Bose–Hubbard model on the diamond lattice at filling 1/4

Each site of the infinite diamond lattice holds any number of bosons, n = b†b. A site has 4 neighbours.
H = −Σ_⟨ij⟩ K_ij + Σ u_i, with K_ij = b_i†b_j + h.c. and u = (5/2)n(n − 1).
Bound e, the lowest energy per site at mean density ⟨n⟩ = 1/4.

Bounds and percentage ranges are rounded outwards (lower ends down, upper ends up). Gaps and other percentages come from the printed numbers.

Anderson's bound writes H as a sum of overlapping cluster Hamiltonians h, each at least its lowest level. A chemical potential handles the density: replacing u by v = u + 4n shifts e by 1. Each h conserves N = Σ n, so small N can be diagonalized (levels at or near the minimum are rounded down, to certified floors). For the tail of large N, h is bounded by a sum of one-site floors, since ±K_ij ≤ n_i + n_j.
A bond has h = −K₁₂ + ¼(v₁ + v₂). On |1, 1⟩, |2, 0⟩ (symmetrized) it is [2, −2; −2, 13/4]. For N = 0…2 the lowest levels are 0, −0.0001, 0.53. For whole n the floor is 0.625n² − 0.625n ≥ 0 on each end, so h ≥ 0 for all N. So e ≥ −1 + 2 × (−0.0001) ≥ −1.001.

For the star of bonds around a site, let h be 0.49u + 1.78n at the centre, plus the mean of 0.51u + 1.54n − 2K over its 4 neighbours. For N = 0…6 the lowest levels are 0, −0.1368, −0.1373, −0.014, 0.236, 0.628, 1.17. For whole n the floor is 1.225n² − 1.445n ≥ 0.6n − 0.82 on the centre and 0.31875n² − 0.43375n ≥ 0.6n − 0.7925 on each of 4 tips, so h ≥ 0.6N − 3.99, which is at least 0.21 from N = 7 on. The stars add up to H with u replaced by u + 3.32n, so e ≥ −0.83 − 0.1373 ≥ −0.968.

Trial states bound e from above. The best Gutzwiller product of one-site states that was found has probabilities P(0), P(1), … ≈ 0.763, 0.225, 0.012, <0.001, … with |⟨b⟩| = 0.49. From its unrounded amplitudes, on-site energy 0.064 and hopping −0.964 give e ≤ −0.900. Products of clusters of 2 sites, holding 1/4 of the bonds, give −0.902. Those of 4 sites, holding 3/8 of the bonds, give −0.903.

In the table, a cluster's bonds first have equal weights within a class, each with its share of its ends. Then each u, n and bond gets its own weight. The chemical potential is optimized for every entry. Sectors up to the listed N are certified one by one, on symmetric states, which hold the lowest level by Perron–Frobenius. A double star is a bond and every bond that touches it. Gaps from the reweighted bounds to −0.903 are relative to T = 0.964, the size of the hopping energy in the cluster product.
clusters | sites | N ≤ | states in the largest sector | e ≥ (equal) | e ≥ (reweighted) | gap | seconds
bonds | 2 | 24 | 13 | −1.001 | −1.001 | 10% | 0.09
stars | 5 | 6 | 27 | −0.969 | −0.967 | 6.6% | 0.08
hexagons | 6 | 7 | 76 | −0.959 | −0.959 | 5.8% | 0.06
double stars | 8 | 10 | 943 | −0.955 | −0.951 | 5.0% | 0.4

Once averaged over the lattice's symmetries, a state has the same ⟨n⟩, ⟨u⟩ and ⟨K⟩ throughout each class, and reweighting exploits that. The optimum of the equally weighted double stars has these uncertified averages:
part | averages | its best share of the class's u or K
α: 2 sites of degree 4 | ⟨n⟩ = 0.25, ⟨u⟩ = 0.028 | 0.69
β: 6 sites of degree 1 | ⟨n⟩ = 0.25, ⟨u⟩ = 0.022 | 0.31
1 bond α–α | ⟨K⟩ = 0.46 | 0.31
6 bonds α–β | ⟨K⟩ = 0.49 | 0.69
After reweighting, ⟨u⟩ = 0.031 on sites and ⟨K⟩ = 0.49 on bonds. Leaving the weights of n, of u or of the bonds unoptimized gives −0.953, −0.952 or −0.955. With all weights free, also making equivalent sites agree on every P(n) up to n = 4 adds nothing visible. At the reweighted optimum (−0.951) the 8-site cluster has N = 2, and P(n) ≈ 0.756, 0.238, 0.006, <0.001, … on a site of degree 4, against 0.762, 0.227, 0.011, <0.001, … in the cluster product. Thus −0.951 ≤ e ≤ −0.903, and the Gutzwiller bound is too high by 0.31% to 5.3% of T.

With the hopping scaled by s, using reweighted double stars:
s | e ≥ | Gutzwiller e ≤ | its largest |⟨b⟩|
1/4 | −0.228 | −0.203 | 0.46
1/2 | −0.465 | −0.427 | 0.48
3/4 | −0.707 | −0.661 | 0.49
5/4 | −1.197 | −1.142 | 0.49
3/2 | −1.444 | −1.387 | 0.49
2 | −1.940 | −1.878 | 0.50
As e is concave in s, the true hopping energy at s = 1 is at least (−1.94 + 0.903)/1 = −1.037 and at most (−0.903 + 0.228)/0.75 = −0.9.